Superlattice of three kinds of layer, with ε₁, ε₂, ε₃, ε₄, ε₅, ε₆, ε₇, ε₈ and ε₉

An infinite stack has layers of kinds A, B and C. A bracket is 1 if the layers that end at i match it, forwards or backwards, and 0 otherwise, where a dot matches any layer. The energy is the sum over i of w = ε₁[B] + ε₂[C] + ε₃[AB] + ε₄[AC] + ε₅[BC] + ε₆[A.A] + ε₇[A.B] + ε₈[ABC] + ε₉[B.B]. Bound the least energy per layer, E₀, over all sequences, for (ε₁, ε₂, ε₃, ε₄, ε₅, ε₆, ε₇, ε₈, ε₉) = (1, 1, −2, −2, −2, 1, 2, −1, 2), (4, 7, 8, −4, −3, 3, −5, −6, 5) and (5, 5, −2, −2, 2, 1, 3, −1, 2).

A sequence is a walk v → v′ on 9 states, the last two symbols, and w(x) is the cost of appending x. For any function u, u(v′) − u(v) telescopes, so E₀ ≥ min [w + u(v′) − u(v)] over all steps. Any cycle's mean cost is an upper bound, and the best u reaches the minimum mean cycle.

For (1, 1, −2, −2, −2, 1, 2, −1, 2), no step is cheaper than appending A to CB, so E₀ ≥ −2 − 1 = −3. Howard's policy iteration chooses one step p from each state, at first the cheapest. It keeps the best cycle, reroutes the states that miss it, and solves u(v) = w − (cycle mean) + u(v′) along p. The next round takes the steps of least w + u(v′). The table gives each round's p, after rerouting, and its u.

v | w(A) | w(B) | w(C) | p₁ | u₁ | p₂ | u₂
AA | 1 | 1 | −1 | C | 0 | C | 1/2
AB | −1 | 3 | −2 | C | 0 | C | 0
AC | −1 | 1 | 1 | A | 0 | A | 1/3
BA | 2 | 1 | −1 | C | 0 | C | 1/2
BB | 0 | 3 | −1 | C | 1 | C | 1
BC | 0 | 1 | 1 | A | 1 | B | 5/6
CA | 0 | −1 | −1 | B | 0 | B | 1/6
CB | −3 | 1 | −1 | A | −2 | A | −4/3
CC | −2 | −1 | 1 | A | −1 | B | −7/6

Gaps are relative to the full range of the energy per layer, from the minimum to the maximum mean cycle, 25/6.
Round 1: repeating (CAB) gives E₀ ≤ −1. A worst step, BC → CB, gives E₀ ≥ 1 − 2 − 1 = −2, a gap of 24%.
Round 2: repeating (CBACAB) gives E₀ ≤ −7/6. Take u = u₂. Then no excess Δ = w + u(v′) − u(v) + 7/6 is negative:

v | u | Δ(A) | Δ(B) | Δ(C)
AA | 1/2 | 13/6 | 5/3 | 0
AB | 0 | 2/3 | 31/6 | 0
AC | 1/3 | 0 | 1/2 | 2/3
BA | 1/2 | 19/6 | 5/3 | 0
BB | 1 | 2/3 | 25/6 | 0
BC | 5/6 | 1/2 | 0 | 1/6
CA | 1/6 | 3/2 | 0 | 1/3
CB | −4/3 | 0 | 9/2 | 7/3
CC | −7/6 | 1/2 | 0 | 13/6

Δ vanishes along AC → CA → AB → BC → CB → BA → AC, which repeats (ABCBAC), so E₀ = (2ε₁ + 2ε₂ + 2ε₃ + 2ε₄ + 2ε₅ + ε₆ + 2ε₈ + ε₉)/6 = −7/6. No other cycle ties. A cheapest fault, …(ABCBAC) ABCCBAC (ABCBAC)…, pays 1/6 on BC → CC. Now vary ε₉ alone. As E₀ is concave, certificates at the crossings and limits (not shown) prove the whole table.

a ground state | E₀ | range
(B) | 1 + ε₉ | ε₉ ≤ −11/2
(ABCB) | (2ε₉ − 7)/4 | −11/2 ≤ ε₉ ≤ 3/4
(ABCBAC) | (ε₉ − 9)/6 | 3/4 ≤ ε₉ ≤ 15/7
(ABCCBAC) | −8/7 | ε₉ ≥ 15/7

For (4, 7, 8, −4, −3, 3, −5, −6, 5), no step is cheaper than appending A to BC, so E₀ ≥ −4 − 5 = −9.

v | w(A) | w(B) | w(C) | p₁ | u₁ | p₂ | u₂ | p₃ | u₃
AA | 3 | 7 | 3 | A | 0 | B | 5 | C | 9/2
AB | 11 | −1 | −2 | C | −20 | C | −7/2 | C | −7/2
AC | −1 | −4 | 7 | B | −16 | B | 0 | B | 0
BA | −5 | 17 | 3 | A | −8 | C | 9/2 | A | 1
BB | 3 | 9 | 4 | A | −8 | C | 5/2 | C | 5/2
BC | −9 | 6 | 7 | A | −15 | A | −3 | A | −3
CA | 0 | 12 | 3 | A | −3 | C | 9/2 | C | 9/2
CB | 2 | 4 | 4 | A | −9 | C | 5/2 | C | 5/2
CC | −4 | 1 | 7 | A | −10 | B | 5 | A | 2

Gaps are relative to the full range, 31/2.
Round 1: repeating (A) gives E₀ ≤ 3. A worst step, AA → AB, gives E₀ ≥ 7 − 20 = −13, a gap of 103%.
Round 2: repeating (BCAC) gives E₀ ≤ −3/2. A worst step, BA → AA, gives E₀ ≥ −5 + 5 − 9/2 = −9/2, a gap of 19%.
Round 3: repeating (BCAC) gives E₀ ≤ −3/2. Take u = u₃. Then no excess Δ = w + u(v′) − u(v) + 3/2 is negative:

v | u | Δ(A) | Δ(B) | Δ(C)
AA | 9/2 | 9/2 | 1/2 | 0
AB | −7/2 | 17 | 13/2 | 0
AC | 0 | 5 | 0 | 21/2
BA | 1 | 0 | 14 | 7/2
BB | 5/2 | 3 | 21/2 | 0
BC | −3 | 0 | 13 | 27/2
CA | 9/2 | 3/2 | 11/2 | 0
CB | 5/2 | 2 | 11/2 | 0
CC | 2 | 0 | 3 | 17/2

Δ vanishes along BC → CA → AC → CB → BC, which repeats (ACBC), so E₀ = (ε₁ + 2ε₂ + 2ε₄ + 2ε₅ + 2ε₇)/4 = −3/2. No other cycle ties. A cheapest fault, …(ACBC) AACBC (ACBC)…, pays 3/2 on CA → AA. Now vary ε₄ alone.

a ground state | E₀ | range
(AC) | 5 + ε₄ | ε₄ ≤ −9
(ACBC) | (1 + ε₄)/2 | −9 ≤ ε₄ ≤ −7/3
(AABCACB) | 2ε₄/7 | −7/3 ≤ ε₄ ≤ 0
(AABC) | ε₄/4 | 0 ≤ ε₄ ≤ 4
(AABB) | 1 | ε₄ ≥ 4

For (5, 5, −2, −2, 2, 1, 3, −1, 2), no step is cheaper than appending A to CB, so E₀ ≥ −2 − 1 = −3.

v | w(A) | w(B) | w(C) | p₁ | u₁ | p₂ | u₂
AA | 1 | 6 | 3 | A | 0 | C | 0
AB | −1 | 8 | 6 | A | 0 | A | −5/3
AC | −1 | 10 | 5 | A | −3 | A | −7/3
BA | 3 | 5 | 3 | A | 2 | C | 0
BB | 1 | 7 | 7 | A | 2 | A | 1/3
BC | 1 | 9 | 5 | A | −1 | A | −1/3
CA | 0 | 3 | 3 | A | −1 | A | −2/3
CB | −3 | 5 | 7 | A | −2 | A | −11/3
CC | −2 | 7 | 5 | A | −4 | A | −10/3

Gaps are relative to the full range, 22/3.
Round 1: repeating (A) gives E₀ ≤ 1. The worst step, BA → AC, gives E₀ ≥ 3 − 3 − 2 = −2, a gap of 41%.
Round 2: repeating (CAA) gives E₀ ≤ 2/3. Take u = u₂. Then no excess Δ = w + u(v′) − u(v) − 2/3 is negative:

v | u | Δ(A) | Δ(B) | Δ(C)
AA | 0 | 1/3 | 11/3 | 0
AB | −5/3 | 0 | 28/3 | 20/3
AC | −7/3 | 0 | 8 | 10/3
BA | 0 | 7/3 | 8/3 | 0
BB | 1/3 | 0 | 19/3 | 17/3
BC | −1/3 | 0 | 5 | 4/3
CA | −2/3 | 0 | 4/3 | 2/3
CB | −11/3 | 0 | 25/3 | 29/3
CC | −10/3 | 0 | 6 | 13/3

Δ vanishes along AC → CA → AA → AC, which repeats (AAC), so E₀ = (ε₂ + 2ε₄ + ε₆)/3 = 2/3. No other cycle ties. A cheapest fault, …(AAC) AAAC (AAC)…, pays 1/3 on AA → AA. Now vary ε₂ alone.

a ground state | E₀ | range
(C) | ε₂ | ε₂ ≤ −4
(ACC) | (2ε₂ − 4)/3 | −4 ≤ ε₂ ≤ −1
(AC) | (ε₂ − 3)/2 | −1 ≤ ε₂ ≤ 3
(AAC) | (ε₂ − 3)/3 | 3 ≤ ε₂ ≤ 6
(A) | 1 | ε₂ ≥ 6